Heat-bath dynamics of the paths of a 3-state Markov chain

A doubly infinite sequence of the letters a, b, c is a stationary Markov chain, whose transition matrix is [[3,1,0], [2,1,1], [2,1,1]]/4. At rate 1 each site is redrawn given all the others. Bound the generator's gap Δ in equilibrium.

All bounds are rounded outwards (lower ones down, upper ones up). The percentage width comes from the printed bounds, as does the percentage after “at least”, which is rounded down.

Minus the generator is H = Σhᵢ, with projectors hᵢ = 1 − (conditional average over site i). In each context, with a dot for that site, the odds of a:b:c are
9:2:0 in a·a
3:1:0 in a·b
3:1:1 in b·a c·a
2:1:1 in b·b c·b
0:1:1 in b·c c·c
Elsewhere its value is forced.
The moves connect all fillings of 2 or more sites, so only constants are invariant.

Path coupling gives Δ ≥ κ if a one-site difference between two copies always heals faster, by κ, than it spreads. The same update rule extends to forbidden configurations, so the copies may pass through those. The difference heals at rate 1, and spreads at the total variation by which it shifts a neighbour's law. When the site beyond is a, b, c, that is:
difference | left | right | worst total
a/b | 3/44, 1/10, 1/10 | 12/55, 1/4, 1/2 | 3/5
a/c | 9/11, 3/5, 3/5 | 12/55, 1/4, 1/2 | 29/22
b/c | 3/4, 1/2, 1/2 | 0, 0, 0 | 3/4
So κ = 1 − 29/22 = −7/22, which fails.

H² is H plus anticommutators, and only nearby ones can be negative. They obey {hᵢ,hⱼ} ≥ −c(hᵢ + hⱼ), with c the largest canonical correlation below 1 between the two sites, given the rest. The leading cases, one for each nonzero value:
context | joint weights | c²
a··a | [[27,6,0], [6,2,2], [0,0,0]] | 0.165
a··b | [[9,3,0], [2,1,1], [0,0,0]] | 9/44
a··c | [[0,3,0], [0,1,1], [0,0,0]] | 3²/(3·2·4·1) = 3/8
b··a | [[9,2,0], [3,1,1], [3,1,1]] | 67/550
b··b | [[6,2,0], [2,1,1], [2,1,1]] | 3/20
b··c | [[0,2,0], [0,1,1], [0,1,1]] | 1/4
So c ≤ 0.613: H² ≥ (1 − 2c)H has coefficient −0.226 and fails.

The transfer matrix on a, b, c is [[3,1,0], [2,1,1], [2,1,1]]/4. From x(4x − 1)(x − 1) = 0 its top eigenvalue is 1, with left vector (8, 3, 1) and right (1, 1, 1). So P(aa) = 1/2, P(ab) = 1/6, P(ba) = 1/8, P(bb) = 1/16, P(bc) = 1/16, P(ca) = 1/24, P(cb) = 1/48, P(cc) = 1/48.

Upper bounds. A test function Σₓe^(ikx)uₓ gives Δ ≤ f/S, its Dirichlet form over its variance, per site. Below, [w] is 1 where the string w occurs and 0 elsewhere. For u = [a] − [c] at k = 0, f sums probability × rate × |change|² over one direction of each move that contributes: (c→a)a 1/24 × 3/5 × 4; (c→a)b 1/48 × 1/2 × 4; (c→b)a 1/24 × 1/5 × 1; (c→b)b 1/48 × 1/4 × 1; (c→b)c 1/48 × 1/2 × 1; a(b→a)a 1/12 × 9/11 × 1; a(b→a)b 1/24 × 3/4 × 1; b(b→a)a 1/32 × 3/5 × 1; b(b→a)b 1/64 × 1/2 × 1; c(b→a)a 1/96 × 3/5 × 1; c(b→a)b 1/192 × 1/2 × 1. S is the Fourier sum of the covariances at all distances. The best few distinct bounds from each length of string, with k the best multiple of π/2 or π/3 for each u:
u | mean | covariance at distance 0, 1, … | k | S | f | Δ ≤
[a] | 2/3 | 2/9, 1/18, 1/72 | 0 | 10/27 | 899/5280 | 0.460
[c] | 1/12 | 11/144, 1/72, 1/288 | 0 | 49/432 | 19/320 | 513/980
[a] − [b] | 5/12 | 107/144, 7/72, 7/288 | 0 | 433/432 | 0.599 | 0.598
[a] − [c] | 7/12 | 59/144, 5/36, 5/144 | 0 | 337/432 | 0.3005 | 0.386
[aa] | 1/2 | 1/4, 1/8, 1/32 | 0 | 7/12 | 623/1760 | 267/440
[bc] | 1/16 | 15/256, −1/256, 0 | 0 | 13/256 | 151/3840 | 151/195
[aaa] | 3/8 | 15/64, 9/64, 9/128 | 0 | 45/64 | 3609/7040 | 401/550
[abc] | 1/24 | 23/576, −1/576, −1/576 | π | 13/320 | 77/1920 | 77/78
Optimizing u on 2, 3, 4, 5, 6 sites (5, 13, 34, 89, 233 parameters, 0.4 s) gives Δ ≤ 0.3826, 0.3818, 0.3816, 0.3816, 0.3816 at k = 0.

Lower bounds. Let εₘ be the least nonzero level of m consecutive terms with the worst fixed boundary. Terms more than 1 apart commute, so their products are ≥ 0, and ‖h‖ ≤ 1. Squaring the block and adding its translates, as Knabe did, then gives Δ ≥ (mεₘ − 1)/(m − 1). Gosset and Mozgunov's weights j(m + 1 − j) on the terms give (28/27)(ε₆ − 3/28) at m = 6. A semidefinite program also finds a γ for which H² − γH splits into positive m-term pieces and positive distant products, so Δ ≥ γ.
m | largest matrix | εₘ ≥ | that boundary | Knabe | Gosset–Mozgunov | unknowns in the program | γ | seconds
2 | 8 | 0.3876 | a…c | none | none | 16 | 0.359 | 0.05
3 | 21 | 0.3682 | a…c | 0.0523 | 0.0947 | 155 | 0.3767 | 0.1
4 | 55 | 0.3601 | a…c | 0.1468 | 0.190 | 1180 | 0.3805 | 1
5 | 144 | 0.3566 | a…c | 0.195 | 0.233 | – | not run | 0.06
6 | 377 | 0.3550 | a…c | 0.226 | 0.257 | – | not run | 0.5

So 0.3805 ≤ Δ ≤ 0.3816, a width of 0.29% of the upper bound. The level ε₆ ≤ 0.3551, with 1, 3, 10, 23, 39, 24% of its energy on successive terms, lies at least 6.6% below Δ: the ends put it inside the bulk gap.